Intensity-dependent Rabi model: can a converged truncation be trusted?

A doublet (σz = ±1, σ₊ = σ₋† = |↑⟩⟨↓|) couples to an untruncated oscillator a. In units of a's quantum,
H = a†a + 10σz + 0.52(a√(a†a) + √(a†a)a†)(σ₊ + σ₋).
Among the states that H connects to |0,↓⟩ (no quanta), the lowest level seems to settle when a few are kept. Is that plateau the sector's ground energy?

Bounds are rounded outwards (lower ones down, upper ones up).

a√(a†a)σ₊ annihilates |0,↓⟩, and √(a†a)a†σ₊ and √(a†a)a†σ₋ alternately generate |0,↓⟩, |1,↑⟩, |2,↓⟩, |3,↑⟩, |4,↓⟩, …. In this chain d(n) = ⟨n|H|n⟩ and β(n) = ⟨n−1|H|n⟩², counting sites from 0.
|2j,↓⟩: d(2j) = 2j − 10, β(2j) = 0.2704(2j)².
|2j+1,↑⟩: d(2j+1) = (2j+1) + 10 = 2j + 11, β(2j+1) = 0.2704(2j+1)².
Thus d = −10, 11, −8, 13, −6, 15, −4, 17, … and β = 0, 0.2704, 1.0816, 2.4336, 4.3264, 6.76, 9.7344, 13.2496, ….

Cut after sites 1, 2, 3, 4, 6 and 8, the chain gives the upper bounds −10.01286830, −10.01320573, −10.01322495, −10.01322595, −10.01322603 and −10.01322603.

Further along, a flat wave of alternating sign has about this energy:
n | (d(n) + d(n+1))/2 | β(n+1) | β(n+2) | mean d minus both √β
4 | 4.5 | 6.76 | 9.7344 | −1.22
20 | 20.5 | 119.2464 | 130.8736 | −1.86
100 | 100.5 | 2758.3504 | 2813.2416 | −5.06
400 | 400.5 | 43480.5904 | 43697.7216 | −17.1
2000 | 2000.5 | 1082681.8704 | 1083764.2816 | −81.1

Far out, d grows as 2j and √β as 1.04j. Put the amplitudes 1, −1, … on the 40 sites from n = 2j, which have 39 links between them. The energy is (Σd − 2Σ√β)/40:
j | Σd | Σ√β ≥ | energy ≤
50 | 4780 | 2433.6 | −2.1
250 | 20780 | 10545.6 | −7.7
500 | 40780 | 20685.6 | −14.7
1000 | 80780 | 40965.6 | −28.7
5000 | 400780 | 203205.6 | −140.7
Its leading term is (2 − 78·1.04/40)j ≈ −0.0280j, which tends to −∞. So H has no lower bound in this sector, and −10.01322603 is not a ground-state energy.

Longer cuts give −10.01322603 after site 180, −11.28 after site 300 and −22 after site 600.